Lowest level of a quantum-well structure with 100 meV barriers

In this cross-section the outer rectangles reach to infinity. The inner columns are 8, 4 and 3 nm wide, and the inner rows, from the top, 6 and 3 nm high.

  1    2    3    4    5
  6    7    8   [9]  10
 11  [12] [13] [14]  15
 16   17  [18]  19   20

Brackets mark the well material, with V = 0 and effective mass m = 0.35. Elsewhere V = 100 meV and m = 0.4. Bound the lowest level E of −∇·c∇ + V in the plane, where c = (38.1/m) meV·nm², and its binding energy below the continuum of the quantum wells. Where is the coarse lower bound's slack?

Bounds, including those on the binding energy, are rounded outwards (lower ones down, upper ones up). Gaps and binding energies come from the printed bounds.

In meV and nm, c = 108.9 in the well and 95.25 outside. Motion along any one column or row costs at least that line's one-dimensional lowest level ε.

line | well widths | ε ≥
column 1, 6, 11, 16 | no well | 100
column 2, 7, 12, 17 | 3 nm | 37.4
column 3, 8, 13, 18 | unbounded | 0
column 4, 9, 14, 19 | 9 nm | 8.4
column 5, 10, 15, 20 | no well | 100
row 1, 2, 3, 4, 5 | no well | 100
row 6, 7, 8, 9, 10 | 3 nm | 37.4
row 11, 12, 13, 14, 15 | 15 nm | 3.6
row 16, 17, 18, 19, 20 | 4 nm | 26.9

The outermost lines put the continuum's edge between 26.9420 and 26.9421. With ε as the potential along the other axis, and the smaller c throughout, the adiabatic bound is E ≥ 12.3 by columns and 21.1 by rows. Hard walls around a 4 nm strip give E ≤ 108.9×π²/16 ≤ 67.2, too high to show binding.

Hersch's method gives each shared border its own number p, and adds p∫ψ² over that border to the energy on one side and −p∫ψ² on the other, which changes nothing in total. Each rectangle then separates into intervals with these Robin coefficients at their ends (c∂ψ/∂n + pψ = 0), and E is at least the lowest rectangle's level. The table gives each interval's two coefficients and its ground state, with rounded constants and coordinates measured within the rectangle, and adds up the exact levels, each rounded down.

rectangle | x ends: ground state | y ends: ground state | level ≥
1 | (open, −6): exp(0.0630x) | (−84, open): exp(−0.882y) | 100 − 0.4 − 74.1 = 25.5
2 | (6, −18): cosh(0.197x + 0.33) | (−82, open): exp(−0.861y) | 100 − 3.8 − 70.6 = 25.6
3 | (18, −80): cosh(0.841x + 0.23) | (−24, open): exp(−0.252y) | 100 − 67.4 − 6.1 = 26.5
4 | (80, 48): cos(0.568x − 0.98) | (−100, open): exp(−1.05y) | 100 + 30.6 − 105.0 = 25.6
5 | (−48, open): exp(−0.504x) | (−68, open): exp(−0.714y) | 100 − 24.2 − 48.6 = 27.2
6 | (open, −72): exp(0.756x) | (−42, 84): sinh(0.439(6−y) + 0.55) | 100 − 54.5 − 18.4 = 27.1
7 | (72, 0): cos(0.169(8−x)) | (−86, 82): cosh(0.903(6−y) + 1.9) | 100 + 2.7 − 77.7 = 25.0
8 | (0, −38): cosh(0.426x) | (−74, 24): cosh(0.777(6−y) + 0.34) | 100 − 17.4 − 57.6 = 25.0
9 | (38, 84): cos(0.522x − 0.59) | (−24, 100): sinh(0.194(6−y) + 0.21) | 29.6 − 4.2 = 25.4
10 | (−84, open): exp(−0.882x) | (−12, 68): sin(0.0607(6−y) + 0.085) | 100 − 74.1 + 0.3 = 26.2
11 | (open, −98): exp(1.03x) | (84, 42): sin(0.558y + 0.56) | 100 − 100.9 + 29.6 = 28.7
12 | (98, −20): sinh(0.167x + 0.19) | (34, 86): sin(0.514(3−y) + 0.58) | −3.1 + 28.7 = 25.6
13 | (20, 12): cos(0.257x − 0.62) | (8, 74): sin(0.405(3−y) + 0.54) | 7.1 + 17.8 = 24.9
14 | (−12, 92): sin(0.292(3−x) + 0.33) | (30, 24): cos(0.382y − 0.62) | 9.3 + 15.9 = 25.2
15 | (−92, open): exp(−0.966x) | (54, 12): cos(0.413y − 0.94) | 100 − 88.9 + 16.2 = 27.3
16 | (open, −2): exp(0.0210x) | (open, −84): exp(0.882y) | 100 − 0.1 − 74.1 = 25.8
17 | (2, −76): cosh(0.798x + 0.026) | (open, −34): exp(0.357y) | 100 − 60.7 − 12.2 = 27.1
18 | (76, 78): cos(0.485x − 0.96) | (open, −8): exp(0.0735y) | 25.5 − 0.6 = 24.9
19 | (−78, 64): cosh(0.820(3−x) + 1.2) | (open, −30): exp(0.315y) | 100 − 64.1 − 9.5 = 26.4
20 | (−64, open): exp(−0.672x) | (open, −54): exp(0.567y) | 100 − 43.1 − 30.7 = 26.2

Hence E ≥ 24.9, set by rectangles 13 and 18. Subdividing tightens this. Each row below uses the optimal p on its grid for the lower bound, and Rayleigh–Ritz with piecewise biquadratic functions for the upper one. Those end in exponential tails.

parts per inner side | per open side | numbers p | lower | upper | gap/binding | time
1 | 1 | 31 | 25.24 | 28.46 | 506% | 7 ms
2 | 2 | 142 | 26.01 | 26.61 | 94% | 30 ms
4 | 4 | 604 | 26.21 | 26.34 | 20% | 0.1 s
8 | 8 | 2488 | 26.279 | 26.308 | 4.6% | 0.5 s
16 | 17 | 10676 | 26.2985 | 26.3054 | 1.1% | 3.6 s

It binds by 0.6366 to 0.6436 meV (the table divides by the first), where the adiabatic bound allows 5.9 and the certificate 2.1.

With undivided rectangles, the best p makes all 20 levels equal, and their Lagrange multipliers act as probabilities. On the best trial state the 20 inequalities have a total slack of 26.3054 − 25.24 ≈ 1.1. The shares, uncertified, are:

rectangle | multiplier | trial probability | slack
18 | 52.2% | 58.3% | 7.7%
13 | 19.2% | 18.4% | 11.2%
14 | 7.6% | 5.7% | 9.3%
12 | 7.9% | 5.0% | 9.1%
17 | 3.5% | 4.0% | 29.8%
19 | 3.3% | 4.0% | 20.1%
9 | 3.8% | 2.4% | 3.4%
8 | 1.4% | 1.4% | 7.6%
7 | 0.5% | 0.4% | 1.2%
the other eleven together | 0.6% | 0.4% | 0.6%